Forces and potentials from energy bounds for ¹Σ⁺, ³Σ⁺ and ³Π in CHeH⁷⁺ (line with spacings R and 3R/2, R = 0.8 bohr)

Two electrons move in the continuum around fixed nuclei: C, He and H lie on a line in that order, with spacings R and 3R/2, where R = 0.8. In atomic units Ĥ = h₁ + h₂ + 1/r₁₂, with h = −∇²/2 − 6/r_C − 2/r_He − 1/r_H. Energies omit the nuclear repulsion, 12/0.8 + 2/1.2 + 6/2 ≈ 19.667. The point group is C∞v, of whose rotations about the z axis only multiples of 45° are used to sort the states. In each of the sectors ¹Σ⁺ (totally symmetric), ³Σ⁺ and ³Π (transforming like x), the levels are E₀ ≤ E₁ ≤ …, with each multiplet counted once. What does an enclosure of E₀ prove about the exact state?

Bounds are rounded outwards (lower ones and ρ down, upper ones up), and the factor 2λ + 2c − s is rounded up. Relative widths come from the printed numbers.

Certified lower bounds on the levels of h include −21.035 (1σ), −9.355 (2σ), −7.090 (1π), −6.430 (3σ), −5.081 (4σ), −4.252 (2π) and −3.515 (3π). Their sums bound the levels of Ĥ, as the repulsion is positive. Bazley's projection, 1/r₁₂ ≥ (Q r₁₂ Q)⁻¹ with Q spanned by the pairs of 38 orbitals, restores part of it:

sector | some low configurations without repulsion | Bazley's E₀ ≥ | Bazley's E₁ ≥
¹Σ⁺ | (1σ)² −42.070, 1σ 2σ −30.390, 1σ 3σ −27.465 | −38.834 | −28.942
³Σ⁺ | 1σ 2σ −30.390, 1σ 3σ −27.465, 1σ 4σ −26.116 | −29.112 | −26.270
³Π | 1σ 1π −28.125, 1σ 2π −25.287, 1σ 3π −24.550 | −26.788 | −24.483

A normalized ψ of K correlated Gaussians has λ = ⟨Ĥ⟩ and r = (Ĥ − λ)ψ. Even with half its kinetic energy, h is certified to stay above −42. So with T the electrons' kinetic energy and any s > 0, Ĥ + c ≥ (T + s)/2 for c = 84 + s/2. Given ρ ≤ E₁ and μ ≥ ⟨r|(Ĥ + c)⁻¹|r⟩, the weighted Temple inequality bounds λ − E₀ by ε = μ(ρ + c)/(ρ − λ). Where Bazley's bound on E₀ is closer, ε is the distance to that. The part χ of ψ orthogonal to the exact state lies above ρ and has ⟨χ|Ĥ − E₀|χ⟩ ≤ ε, so ‖χ‖² ≤ b = ε/(ρ − λ) and ⟨χ|T|χ⟩ ≤ τ = 2ε + (2λ + 2c − s)b. By hydrogen's inequality ⟨χ|1/r|χ⟩ ≤ ‖χ‖‖∇χ‖, its 1/r₁₂ is at most √(bτ), and its Σ1/r over both electrons twice that. For an operator A ≥ 0, √⟨A⟩ obeys the triangle inequality, so the exact mean lies between the two values (√⟨ψ|A|ψ⟩ ± √⟨χ|A|χ⟩)², once the larger is divided by 1 − b. Each step is rounded outwards, with μ covering the rounding of λ, and each ± has one more unit in its last digit for the rounding of the root before it.

¹Σ⁺ has ρ = −28.942, s = 20 and c = 94. Some smaller bases give:

K | λ | μ | ε | b | τ | √(T in ψ) ± √τ | exact T
16 | −38.4654 | 0.0105 | 0.0718 | 0.00754 | 0.831 | 5.677 ± 0.913 | [22, 44]
32 | −38.46933 | 0.000981 | 0.00670 | 0.000704 | 0.0776 | 5.677 ± 0.280 | [29.1, 35.6]
64 | −38.469707 | 6.39×10⁻⁵ | 0.000437 | 4.59×10⁻⁵ | 0.00506 | 5.6769 ± 0.0713 | [31.4, 33.1]

At K = 128 (16 s), λ = −38.4697299 and μ = 4.48×10⁻⁶. Rounding up, ε = 0.0000306, b = 0.0000306/9.5277299 = 3.22×10⁻⁶, τ = 2·0.0000306 + 91.07·3.22×10⁻⁶ = 0.000355 and √(bτ) = 3.39×10⁻⁵.

A | mean in ψ | its root ± √(bound in χ) | exact mean | relative width
T | 32.22675 | 5.6769 ± 0.0190 | [32.01, 32.45] | 1.4%
1/r₁₂ | 3.420915 | 1.84957 ± 0.00584 | [3.399, 3.443] | 1.3%
Σ1/r_C | 11.328547 | 3.36579 ± 0.00825 | [11.27, 11.39] | 1.1%
Σ1/r_He | 2.568312 | 1.60260 ± 0.00825 | [2.541, 2.595] | 2.1%
Σ1/r_H | 1.009493 | 1.00474 ± 0.00825 | [0.992, 1.027] | 3.5%

³Σ⁺ has ρ = −26.27, s = 20 and c = 94. Some smaller bases give:

K | λ | μ | ε | b | τ | √(T in ψ) ± √τ | exact T
32 | −29.077 | 0.00802 | 0.035 | 0.0125 | 1.45 | 4.83 ± 1.22 | [13, 38]
64 | −29.0802 | 0.000714 | 0.0173 | 0.00616 | 0.712 | 4.832 ± 0.845 | [15, 33]
128 | −29.08050 | 5.90×10⁻⁵ | 0.00143 | 0.000509 | 0.0588 | 4.832 ± 0.244 | [21.0, 25.8]

At K = 256 (53 s), λ = −29.080519 and μ = 1.01×10⁻⁵. Rounding up, ε = 0.000244, b = 0.000244/2.810519 = 8.69×10⁻⁵, τ = 2·0.000244 + 109.84·8.69×10⁻⁵ = 0.0101 and √(bτ) = 0.000937.

A | mean in ψ | its root ± √(bound in χ) | exact mean | relative width
T | 23.3478 | 4.832 ± 0.102 | [22.3, 24.4] | 9.0%
1/r₁₂ | 1.25889 | 1.1220 ± 0.0308 | [1.19, 1.33] | 11%
Σ1/r_C | 7.44522 | 2.7286 ± 0.0434 | [7.21, 7.69] | 6.4%
Σ1/r_He | 3.87015 | 1.9673 ± 0.0434 | [3.70, 4.05] | 9.0%
Σ1/r_H | 1.27557 | 1.1294 ± 0.0434 | [1.17, 1.38] | 16%

³Π has ρ = −24.483, s = 20 and c = 94 (its Gaussians also reach ³Φ, which Bazley's bound puts above −22.912). Some smaller bases give:

K | λ | μ | ε | b | τ | √(T in ψ) ± √τ | exact T
32 | −26.7452 | 0.00206 | 0.0428 | 0.0190 | 2.27 | 4.69 ± 1.52 | [10, 40]
64 | −26.7460 | 0.000359 | 0.0111 | 0.00491 | 0.585 | 4.690 ± 0.766 | [15, 30]
128 | −26.74614 | 7.31×10⁻⁵ | 0.00225 | 0.000995 | 0.119 | 4.690 ± 0.346 | [18.8, 25.4]

At K = 256 (78 s), λ = −26.746161 and μ = 2.15×10⁻⁵. Rounding up, ε = 0.000661, b = 0.000661/2.263161 = 0.000293, τ = 2·0.000661 + 114.51·0.000293 = 0.0349 and √(bτ) = 0.00320.

A | mean in ψ | its root ± √(bound in χ) | exact mean | relative width
T | 21.9998 | 4.690 ± 0.188 | [20.2, 23.9] | 17%
1/r₁₂ | 1.30356 | 1.1417 ± 0.0567 | [1.17, 1.44] | 21%
Σ1/r_C | 7.37991 | 2.7166 ± 0.0801 | [6.95, 7.83] | 12%
Σ1/r_He | 2.37015 | 1.5395 ± 0.0801 | [2.12, 2.63] | 22%
Σ1/r_H | 1.02971 | 1.0147 ± 0.0801 | [0.87, 1.20] | 32%

The total energy E is E₀ ∈ [λ − ε, λ] plus the centres' own [19.6666, 19.6667]. The virial theorem gives the force on a uniform stretch, −R dE/dR = E + ⟨T⟩:

state | E | E + ⟨T⟩ | dE/dR | the frame tends to
¹Σ⁺ | [−18.8032, −18.8030] | [13.2068, 13.6470] | [−17.06, −16.50] | expand
³Σ⁺ | [−9.4142, −9.4138] | [12.8858, 14.9862] | [−18.8, −16.1] | expand
³Π | [−7.0803, −7.0794] | [13.1197, 16.8206] | [−21.1, −16.3] | expand

The exact means are ordered (with chains of overlapping ones in braces) as follows.
T: {³Π, ³Σ⁺} < ¹Σ⁺
1/r₁₂: {³Π, ³Σ⁺} < ¹Σ⁺
Σ1/r_C: {³Π, ³Σ⁺} < ¹Σ⁺
Σ1/r_He: {³Π, ¹Σ⁺} < ³Σ⁺
Σ1/r_H: {³Π, ¹Σ⁺, ³Σ⁺}, where ¹Σ⁺ lies below ³Σ⁺